Casimir bounds for a Heisenberg magnet on a tree of ten sites

Site i has spin sᵢ and spin vector Sᵢ (ħ = 1). Enclose the lowest eigenvalue E₀ of
  (a) H = S₁·S₂ + S₂·S₃ + S₃·S₄ + S₃·S₅ + S₅·S₆ + S₅·S₇ + S₆·S₈ + S₇·S₉ + S₉·S₁₀, with all spins 1/2
  (b) H = 4S₁·S₂ + 3S₂·S₃ + 4S₃·S₄ + 3S₃·S₅ + 4S₅·S₆ + 3S₅·S₇ + 3S₆·S₈ + 3S₇·S₉ + S₉·S₁₀, with spin 1/2 on sites 1, 2, 8 and 9; 3/2 on sites 3, 4, 5, 6, 7 and 10
  (c) H = 2S₁·S₂ + 2S₂·S₃ + 2S₃·S₄ + S₃·S₅ + 3S₅·S₆ + S₅·S₇ + 3S₆·S₈ + 2S₇·S₉ + 2S₉·S₁₀, with all spins 3/2

Bounds are rounded outwards (lower ones down, upper ones up). Percentages come from the rounded numbers as printed.

(a) Giving each term its own lowest eigenvalue, E₀ ≥ −27/4. Larger blocks can do better, and the addition of angular momenta solves some of them.

If the spins of two groups of sites add up to p ≥ q, the scalar product of their spin vectors is at least −q(p + 1). Allowing stars (a site with some of its neighbours), write H as the sum of the left sides in
  S₁·S₂ ≥ −(1/2)·(3/2) = −3/4
  S₆·S₈ ≥ −3/4
  S₃·(S₂ + S₄ + S₅) ≥ −(1/2)·(5/2) = −5/4
  S₅·(S₆ + S₇) ≥ −(1/2)·2 = −1
  S₉·(S₇ + S₁₀) ≥ −1
So E₀ ≥ −19/4 = −4.75.

For an upper bound, take 2a + 4b − c + d, where a = (1,2)(3,4)(5,6)(7,9)(8,10), b = (1,2)(3,4)(5,7)(6,8)(9,10), c = (1,2)(3,4)(5,8)(6,9)(7,10), d = (1,2)(3,5)(4,7)(6,8)(9,10) are products of singlets (↑↓ − ↓↑)/√2. Between two of them, Sᵢ·Sⱼ is −3/4 or 3/4 times the overlap if their bonds link i to j in an odd or even number of steps, and otherwise 0. So
  ⟨a|H|a⟩ = (3/4)(−1 − 1 − 1 − 1) = −3
  ⟨a|b⟩ = 1/4, ⟨a|H|b⟩ = (3/16)(−1 − 1 − 1 − 1 − 1 − 1 − 1) = −21/16
  ⟨a|c⟩ = 1/4, ⟨a|H|c⟩ = (3/16)(−1 − 1 − 1 − 1 + 1 − 1 + 1) = −9/16
  ⟨a|d⟩ = 1/8, ⟨a|H|d⟩ = (3/32)(−1 − 1 − 1 − 1 − 1 − 1 − 1 − 1) = −3/4
  ⟨b|H|b⟩ = (3/4)(−1 − 1 − 1 − 1 − 1) = −15/4
  ⟨b|c⟩ = 1/4, ⟨b|H|c⟩ = (3/16)(−1 − 1 + 1 − 1 − 1 + 1 − 1) = −9/16
  ⟨b|d⟩ = 1/2, ⟨b|H|d⟩ = (3/8)(−1 − 1 − 1 − 1 − 1 − 1) = −9/4
  ⟨c|H|c⟩ = (3/4)(−1 − 1) = −3/2
  ⟨c|d⟩ = 1/8, ⟨c|H|d⟩ = (3/32)(−1 − 1 − 1 + 1 − 1 − 1 + 1 − 1) = −3/8
  ⟨d|H|d⟩ = (3/4)(−1 − 1 − 1 − 1) = −3
and ⟨H⟩ = [4·(−3) + 16·(−21/16) − 4·(−9/16) + 4·(−3/4) + 16·(−15/4) − 8·(−9/16) + 8·(−9/4) − 3/2 − 2·(−3/8) − 3]/[4 + 16·(1/4) − 4·(1/4) + 4·(1/8) + 16 − 8·(1/4) + 8·(1/2) + 1 − 2·(1/8) + 1] = −444/109 ≤ −4.0733.

Hence −4.75 ≤ E₀ ≤ −4.0733, a gap of 17% of the trial energy's depth below the spectrum's mean (at 0). Numerically (uncertified) E₀ ≈ −4.2199, so the lower bound has 78% of the slack.

(b) Term by term, E₀ ≥ −68.

Allowing stars, write H as the sum of the left sides in
  S₁·S₂ ≥ −3/4
  4S₃·S₄ ≥ −4·(3/2)·(5/2) = −15
  2S₆·S₈ ≥ −2·(1/2)·(5/2) = −5/2
  2S₇·S₉ ≥ −5/2
  3S₂·(S₁ + S₃) ≥ −3·(1/2)·3 = −9/2
  3S₅·(S₃ + S₆ + S₇) ≥ −3·(3/2)·(11/2) = −99/4
  S₆·(S₅ + S₈) ≥ −(3/2)·3 = −9/2
  S₉·(S₇ + S₁₀) ≥ −(1/2)·4 = −2
The shared terms add up: 1 + 3 = 4 for S₁·S₂; 2 + 1 = 3 for S₆·S₈, S₇·S₉; 3 + 1 = 4 for S₅·S₆. So E₀ ≥ −113/2 = −56.5.

For an upper bound, take the state with
  S₂ + S₄ (spin 2) and S₁ + S₃ (spin 2) coupled to spin 0, with scalar product −6
  S₅ + S₈ + S₉ (spin 5/2) and S₆ + S₇ (spin 3) coupled to spin 1/2 up, with scalar product −10 and ⟨S₅ᶻ⟩ = −1/2, ⟨S₆ᶻ⟩ = ⟨S₇ᶻ⟩ = 2/3, ⟨S₈ᶻ⟩ = ⟨S₉ᶻ⟩ = −1/6
  S₁₀ᶻ = 3/2
In a group of sites at its largest spin p, Sᵢ acts as sᵢ/p times the group's spin, and an inner bond gives sᵢsⱼ. The moments follow from a rule: if spins p and q are coupled to total spin S with Sᶻ = S, the first has the mean z component [S(S+1) + p(p+1) − q(q+1)]/(2S + 2). A bond between separate factors of the state gives ⟨Sᵢᶻ⟩⟨Sⱼᶻ⟩. This gives ⟨H⟩ = 4·(−3/8) + 3·(−9/8) + 4·(−27/8) + 4·(−3) + 3·(−3) + 3·(−1) + 3·(−1) + (−1/6)·(3/2) = −365/8 = −45.625.

Hence −56.5 ≤ E₀ ≤ −45.625, a gap of 24% of the trial energy's depth below the spectrum's mean (at 0).

(c) Term by term, E₀ ≥ −135/2.

Allowing stars, write H as the sum of the left sides in
  S₁·S₂ ≥ −(3/2)·(5/2) = −15/4
  S₃·S₄ ≥ −15/4
  S₆·S₈ ≥ −15/4
  S₂·(S₁ + S₃) ≥ −(3/2)·4 = −6
  S₃·(S₂ + S₄ + S₅) ≥ −(3/2)·(11/2) = −33/4
  S₅·(S₆ + S₇) ≥ −6
  2S₆·(S₅ + S₈) ≥ −2·(3/2)·4 = −12
  2S₉·(S₇ + S₁₀) ≥ −12
Here 1 + 1 = 2 for S₁·S₂, S₃·S₄, S₂·S₃; 1 + 2 = 3 for S₆·S₈, S₅·S₆. So E₀ ≥ −111/2 = −55.5.

For an upper bound, take the state with
  S₁ + S₃ (spin 3) and S₂ + S₄ (spin 3) coupled to spin 0, with scalar product −12
  S₅ + S₈ (spin 3) and S₆ coupled to spin 3/2 down, with scalar product −6 and ⟨S₅ᶻ⟩ = ⟨S₈ᶻ⟩ = −6/5, ⟨S₆ᶻ⟩ = 9/10
  S₇ + S₁₀ (spin 3) and S₉ coupled to spin 3/2 up, with scalar product −6 and ⟨S₇ᶻ⟩ = ⟨S₁₀ᶻ⟩ = 6/5, ⟨S₉ᶻ⟩ = −9/10
This gives ⟨H⟩ = 2·(−3) + 2·(−3) + 2·(−3) + 3·(−3) + (−6/5)·(6/5) + 3·(−3) + 2·(−3) + 2·(−3) = −49.44.

Hence −55.5 ≤ E₀ ≤ −49.44, a gap of 12% of the trial energy's depth below the spectrum's mean (at 0).